When do the charges 1 and −1 bind the state (0,2,0)?

An electron in ℝ³ has H = −½Δ − 1/r_A + 1/r_B in atomic units, with A and B fixed R apart. In ξ = (r_A+r_B)/R and η = (r_B−r_A)/R, that state has axial angular momentum m = 0, no node in ξ and 2 nodes in η. We enclose the critical distance R* beyond which its energy E is negative.

Bounds are rounded outwards (lower ones down, upper ones up). Gaps and percentages come from the printed bounds, and the last table's shares are rounded down.

Far apart it is A's n = 3 parabolic state with n₁ = 0 and n₂ = 2, and E ≈ −1/18 + 1/R + 9/R², whose first two terms cancel at R = 18. By scaling, a level once bound stays so as R grows. At zero energy, 2r_Ar_B·H splits into X = −∂(ξ²−1)∂ and Y = −∂(1−η²)∂ − 2Rη. X is the hyperbolic plane's Laplacian, with the spectrum [¼, ∞). So there are infinitely many levels with 2 η nodes if Y's third eigenvalue β is under −¼, and none otherwise.
On series Σ (2l+1)uₗPₗ(η) of Legendre polynomials, Y has the form Σ [(2l+1)(l²+l−2R)uₗ² + 2R(l+1)(uₗ−uₗ₊₁)²]. Dropping squares lowers every eigenvalue, setting coefficients to zero raises it, and the negative pivots of Gaussian elimination count a form's negative eigenvalues. Forms are shown rounded, but their pivots come from the exact ones.

Take R = 21, and drop the squares that reach l ≥ 10. Y + 0.25 leaves a tail ≥ 68.2 and this matrix:
l | diagonal | to l+1 | pivot
0 | 0.25 | −42 | 0.250
1 | 6.75 | −84 | −7049
2 | 31.25 | −126 | 32.3
3 | 85.75 | −168 | −407
4 | 182.3 | −210 | 252
5 | 332.8 | −252 | 158
6 | 549.3 | −294 | 146
7 | 843.8 | −336 | 252
8 | 1228 | −378 | 781
9 | 1295 | – | 1112
With 2 negative pivots, β ≥ −0.25, so R* ≥ 21.

Take R = 21.5, and zero the coefficients with l ≥ 10. Y + 0.25 leaves this matrix:
l | diagonal | to l+1 | pivot
0 | 0.25 | −43 | 0.250
1 | 6.75 | −86 | −7389
2 | 31.25 | −129 | 32.3
3 | 85.75 | −172 | −430
4 | 182.3 | −215 | 251
5 | 332.8 | −258 | 149
6 | 549.3 | −301 | 101
7 | 843.8 | −344 | −50.7
8 | 1228 | −387 | 3564
9 | 1715 | – | 1673
With 3 negative pivots, β < −0.25, so R* < 21.5.

With R tuned, longer cuts close in on R*:
Legendre terms | R* ≥ | R* < | gap/R* | time
4 | 10.1 | none | – | 4 ms
6 | 17.6 | 28.6 | 52% | 5 ms
8 | 20.76 | 21.45 | 3.2% | 6 ms
10 | 21.2974 | 21.3015 | 0.019% | 5 ms
12 | 21.3008996 | 21.3009038 | 2.0×10⁻⁵% | 5 ms
The estimate 18 was 15% too small. Only the dipole moment matters, so for any pair ±q its critical value is between 54.14 and 54.15 debye, at 2.541746 debye to the atomic unit.

Past 21.3, separation at E < 0 encloses the energy:
R | E | share of −1/18, at least | large-R series
23 | [−0.000776, −0.000775] | 1.3% | 0.00494
28 | [−0.00896, −0.00895] | 16% | −0.00836
34 | [−0.0180, −0.0179] | 32% | −0.0184
43 | [−0.0270, −0.0269] | 48% | −0.0274
64 | [−0.0376, −0.0375] | 67% | −0.0377
110 | [−0.0457, −0.0456] | 82% | −0.0457